A moment hierarchy for spins 2 on a hexagonal prism with all its sides capped

All 18 sites have spin s = 2. H = Σ J Sᵢ·Sⱼ over 42 bonds:
J = 4 on 1–2, 1–6, 2–3, 3–4, 4–5, 5–6, 7–8, 7–12, 8–9, 9–10, 10–11, 11–12
J = 1 on 1–7, 1–13, 1–18, 2–8, 2–13, 2–14, 3–9, 3–14, 3–15, 4–10, 4–15, 4–16, 5–11, 5–16, 5–17, 6–12, 6–17, 6–18, 7–13, 7–18, 8–13, 8–14, 9–14, 9–15, 10–15, 10–16, 11–16, 11–17, 12–17, 12–18
It has 3.8×10¹² states and 24 site symmetries. Enclose its ground-state energy E₀.

Bounds, including those in the coupled state's steps, are rounded outwards (lower ones down, upper ones up). Gaps and percentages come from the printed bounds.

Luttinger–Tisza. As a matrix, J + diag(μ) ⪰ 0 for μ = 9.01 on {1…12} and 0.45 on {13…18}. Then H + ½Σ μSᵢ² is a sum of squares, and E₀ ≥ −½Σ μ s(s+1) = −½(12×9.01×6 + 6×0.45×6) ≥ −332.46. With s² instead, unentangled states have ⟨H⟩ ≥ −221.64.

Or split H into solvable pieces and their symmetry images, and add up the minima. S(A) sums the spins on the sites A:
  0.5 S₁·S(2,6,7) ≥ −0.5×2×(6 + 1) = −7 [12 images]
  S₁·S(2,6) ≥ −2×(4 + 1) = −10 [12 images]
  0.5 S(1,2,13)² ≥ 0 [12 images]
Pairs in several pieces get their full J: 3×1 + 2×0.5 = 4 on 1–2; 2×0.5 = 1 on 1–7 (and pairs equivalent by symmetry). Subtract the squares' s(s+1) terms, 18×6 = 108. So E₀ ≥ −12×7 − 12×10 − 108 = −312. Luttinger–Tisza's optimum would make 0.5 S₁·S(2,6,7) ≈ −8.8, below its minimum.

From above, couple spins of sizes a and b to c (a ⊗ b → c), step by step. In a coupled state Sᵢ acts as gᵢS(A) (projection theorem), with g = 1 at first. Joining A to B adds the energy K times the product S(A)·S(B), where K = Σ J gᵢgⱼ over the bonds between them:
  Align S(1,3) to 4: g = 1/2.
  Align S(4,6,16) to 6: g = 1/3, inner bonds 1×4 = 4.
  Align S(8,12) to 4: g = 1/2.
  Align S(9,11) to 4: g = 1/2.
  Align S(13,14,15,17,18) to 10: g = 1/5.
  S(4,6,16) with S₅, 6 ⊗ 2 → 4: product (20 − 42 − 6)/2 = −14, K = 2×4×(1/3) + 1×(1/3) = 3, energy −42; g scales by (42 − 14)/20 = 7/5 and −2/5.
  S₂ with S(4,5,6,16), 2 ⊗ 4 → 6: product (42 − 6 − 20)/2 = 8, K = 0, energy 0; g scales by (6 + 8)/42 = 1/3 and 2/3.
  S(1,3) with S(2,4,5,6,16), 4 ⊗ 6 → 2: product (6 − 20 − 42)/2 = −28, K = 2×4×(1/3)×(1/2) + 2×4×(14/45)×(1/2) = 116/45, energy −3248/45; g scales by (20 − 28)/6 = −4/3 and 7/3.
  S(1…6,16) with S(9,11), 2 ⊗ 4 → 6: product (42 − 6 − 20)/2 = 8, K = 1×(−2/3)×(1/2) + 1×(−28/45)×(1/2) + 1×(1/2)×(98/135) = −38/135, energy −304/135; g scales by (6 + 8)/42 = 1/3 and 2/3.
  S(1…6,9,11,16) with S₁₀, 6 ⊗ 2 → 4: product (20 − 42 − 6)/2 = −14, K = 2×1×(98/405) + 2×4×(1/3) = 1276/405, energy < −44.108; g scales by (42 − 14)/20 = 7/5 and −2/5.
  S(1…6,9,10,11,16) with S₇, 4 ⊗ 2 → 6: product (42 − 20 − 6)/2 = 8, K = 1×(−14/45) = −14/45, energy −112/45; g scales by (20 + 8)/42 = 2/3 and 1/3.
  S(1…7,9,10,11,16) with S(8,12), 6 ⊗ 4 → 2: product (6 − 42 − 20)/2 = −28, K = 1×(98/405)×(1/2) + 1×(1372/6075)×(1/2) + 2×4×(1/3)×(1/2) + 2×4×(14/45)×(1/2) > 2.81168, energy < −78.727; g scales by (42 − 28)/6 = 7/3 and −4/3.
  S(1…12,16) with S(13,14,15,17,18), 2 ⊗ 10 → 8: product (72 − 6 − 110)/2 = −22, K = 932/6075, energy < −3.375.
So E₀ ≤ 4 − 42 − 3248/45 − 304/135 − 44.108 − 112/45 − 78.727 − 3.375 < −241.12, with S = 8.

Matrix-product states of spin 0 keeping 10, 30, 100 and 300 multiplets (52 s) certify E₀ ≤ −242.99, −249.46, −252.44 and −253.75. From below, minimize ⟨H⟩ over moments that obey ⟨O†O⟩ ≥ 0 for O in a growing span of operators, and two commutator conditions that any ground state meets. Quadratics are Sᵢ·Sⱼ, Sᵢ×Sⱼ and the symmetric traceless tensors SᵢᵃSⱼᵇ (also with i = j). Gaps are relative to the best trial energy, −253.75:
  the identity and the 18 spins, which is Luttinger–Tisza with the best μ (13 moments, <0.1 s): E₀ ≥ −332.01, gap 31%
  + quadratics on the 42 bonds (178 moments, 0.2 s): E₀ ≥ −260.03, gap 2.5%
  + quadratics on 96 pairs within distance 2 (500 moments, 0.7 s): E₀ ≥ −258.46, gap 1.9%
  + quadratics on all 153 pairs (590 moments, 2 s): E₀ ≥ −257.91, gap 1.6%
  + ⟨[H, Sᵢ·Sⱼ×Sₖ]⟩ = 0 (590 moments, 2 s): E₀ ≥ −257.90, gap 1.6%
  + ⟨[O†, [H, O]]⟩ ≥ 0 (590 moments, 6 s): E₀ ≥ −257.64, gap 1.5%
  + Sᵢ(Sⱼ·Sₖ) and Sᵢ·Sⱼ×Sₖ on connected sites (4066 moments, 42 s): E₀ ≥ −255.91, gap 0.85%
So −14.218 ≤ E₀/18 ≤ −14.097. Entanglement gains at least −221.64 + 253.75 = 32.11, and the enclosure's width, 2.16, is 6.7% of that.

The quadratics gain 74.1 in reaching −257.91. That bound falls to −264.09 (8% of the gain lost) without Sᵢ·Sⱼ, falls to −304.97 (64% of the gain lost) without Sᵢ×Sⱼ and barely changes without the tensors.

Uncertified mean ⟨Sᵢ·Sⱼ⟩ in the last relaxation (trial state in brackets), for 108 of the 153 pairs:
  distance 1: −4.63 (−4.65) on 12 pairs like 1–2, −3.52 (−3.58) on 6 pairs like 1–7, −0.52 (−0.37) on 24 pairs like 1–13
  distance 2: 3.65 (3.63) on 12 pairs like 1–3, 3.40 (3.41) on 12 pairs like 1–8, 0.03 (0.26) on 24 pairs like 1–14, 2.24 (−0.15) on 6 pairs like 13–14
  distance 3: −3.63 (−3.60) on 6 pairs like 1–4
  distance 4: 3.25 (3.31) on 6 pairs like 1–10
The pieces' gap of 23% arises as the trial state's unrounded correlations give 0.5 S₁·S(2,6,7) ≈ −6.44 against −7, S₁·S(2,6) ≈ −9.30 against −10 and 0.5 S(1,2,13)² ≈ 3.6 against 0.

With ⟨H⟩ at most the trial energy, quadratics and commutators certify that in any ground state ⟨Sᵢ·Sⱼ⟩, averaged over the 24 pairs like 1–13, is in [−0.99, −0.16], out of [−6, 4]. Likewise S(S+1) ≤ 142.4, so the total spin is at most 11.